Temple and Lehmann bounds for a Woods–Saxon well in the s wave

In the continuum in three dimensions, H = −21∇² + V(r), in MeV and fm, with V(r) = −50/(1 + e^((r − 7)/0.5)). Bound the lowest level E with ℓ = 0, using N-term polynomials in r times r e^(−0.5r) or in r² times r e^(−0.06r²) as reduced radial functions. Errors are relative to the binding energy.

Bounds are rounded outwards (lower ones down, upper ones up), and Temple's parameter ρ is rounded down. Errors and the gap come from the printed numbers.

Temple's bound, E ≥ ⟨H⟩ − σ²/(ρ − ⟨H⟩) with σ² = ⟨H²⟩ − ⟨H⟩², follows from (H − E)(H − ρ) ≥ 0. It needs a ρ above ⟨H⟩ and no higher than the rest of this sector's spectrum. Interval arithmetic shows V ≥ −0.06 − 57.555456 sech²(0.08r). That Pöschl–Teller potential, a constant plus 21[α²s(s − 1)/sinh²(αr) − α²b(b + 1) sech²(αr)] with α = 0.08, s = 1 and b = 20.2, adds 21[−α²(b − s − 2n)²] to that constant for n nodes. It therefore has its second level at −0.06 + 21[−(0.08·17.2)²] ≈ −39.821, so take ρ = −39.9. For reference, node counting gives −45.66305 < E < −45.66304. The tables give the N-term Ritz upper bound, that state's variance and Temple bound, and Lehmann's lower bound. Brackets give errors from the middle of the node count's interval.

For u = r e^(−0.5r), Hu/u = 21/r − 5.25 − 50/(1 + e^(2r − 14)). ⟨1/r⟩ = 1/2 = 0.5 and ⟨1/(1 + e^(2r − 14))⟩ ≈ 0.963140, so ⟨H⟩ ≈ −42.9070. The square is 441/r² − 220.5/r + 27.5625 − 2100/(r(1 + e^(2r − 14))) + 525/(1 + e^(2r − 14)) + 2500/(1 + e^(2r − 14))², so ⟨H²⟩ ≈ 220.50 − 110.25 + 27.56 − 1039.47 + 505.65 + 2374.31 ≈ 1978.3 and σ² ≈ 137.3. Temple subtracts 137.3/3.007 ≈ 45.66.
With u normalized and ru added, the matrices of 1, H and H² are S ≈ [[1, 3], [3, 12]], H ≈ [[−42.907, −130.612], [−130.612, −465.955]] and G ≈ [[1978.3, 5872.17], [5872.17, 21012]]. From the unrounded entries, Ritz's equation is λ² + 65.7230λ + 977.772 ≈ 0. Lehmann's bound, the best Temple bound in the span, is the root below ρ of det(G − ρH − λ(H − ρS)), here λ² + 66.9826λ − 1318.93 ≈ 0.
N | Ritz | its σ² | its Temple bound | Lehmann
1 | −42.9 (6.1%) | 137 | −88.6 (94%) | −88.6 (94%)
2 | −42.966 (5.9%) | 126.0 | −84.1 (84%) | −82.9 (82%)
3 | −44.98 (1.5%) | 37.5 | −52.4 (15%) | −49.9 (9.3%)
4 | −45.09 (1.3%) | 50.9 | −54.9 (20%) | −48.9 (7.1%)
6 | −45.50 (0.36%) | 16.7 | −48.5 (6.2%) | −46.8 (2.5%)
8 | −45.54 (0.27%) | 9.22 | −47.2 (3.4%) | −46.47 (1.8%)
At N = 8 (1.8 s), the Ritz state's innermost 1% of probability carries 32% of σ², and its outermost 1% carries 46%.

For u = r e^(−0.06r²), Hu/u = 7.56 − 0.3024r² − 50/(1 + e^(2r − 14)). ⟨r²⟩ = 25/2 = 12.5 and ⟨1/(1 + e^(2r − 14))⟩ ≈ 0.98252076, so ⟨H⟩ ≈ −45.346038. The square is 57.1536 − 4.572288r² + 0.09144576r⁴ − 756/(1 + e^(2r − 14)) + 30.24r²/(1 + e^(2r − 14)) + 2500/(1 + e^(2r − 14))², so ⟨H²⟩ ≈ 57.1536 − 57.1536 + 23.8140 − 742.7857 + 354.7612 + 2428.9364 ≈ 2064.7259 and σ² ≈ 8.4627. Temple subtracts 8.4627/5.4460 ≈ 1.5539.
Adding r²u gives S ≈ [[1, 12.5], [12.5, 260.417]], H ≈ [[−45.346, −570.826], [−570.826, −10427.9]] and G ≈ [[2064.73, 26362.1], [26362.1, 446508]]. From the unrounded entries, Ritz's equation is λ² + 76.4748λ + 1411.41 ≈ 0. Lehmann's is λ² + 68.4480λ + 1019.09 ≈ 0.
N | Ritz | its σ² | its Temple bound | Lehmann
1 | −45.34 (0.71%) | 8.46 | −46.9 (2.7%) | −46.9 (2.7%)
2 | −45.35 (0.69%) | 9.70 | −47.2 (3.4%) | −46.57 (2.0%)
3 | −45.619 (0.096%) | 2.60 | −46.08 (0.91%) | −46.03 (0.80%)
4 | −45.631 (0.070%) | 1.75 | −45.94 (0.61%) | −45.89 (0.50%)
6 | −45.6582 (0.011%) | 0.447 | −45.736 (0.16%) | −45.732 (0.15%)
8 | −45.6600 (0.0067%) | 0.310 | −45.714 (0.11%) | −45.712 (0.11%)
At N = 8 (2.0 s), the Ritz state's innermost 1% of probability carries 2% of σ², and its outermost 1% carries 66%. The node count's ρ = −33.9 would take Lehmann's bound to −45.6696 (0.014%).

With ρ = −39.9, the tables give at best −45.712 ≤ E ≤ −45.6600, a gap of 0.11%.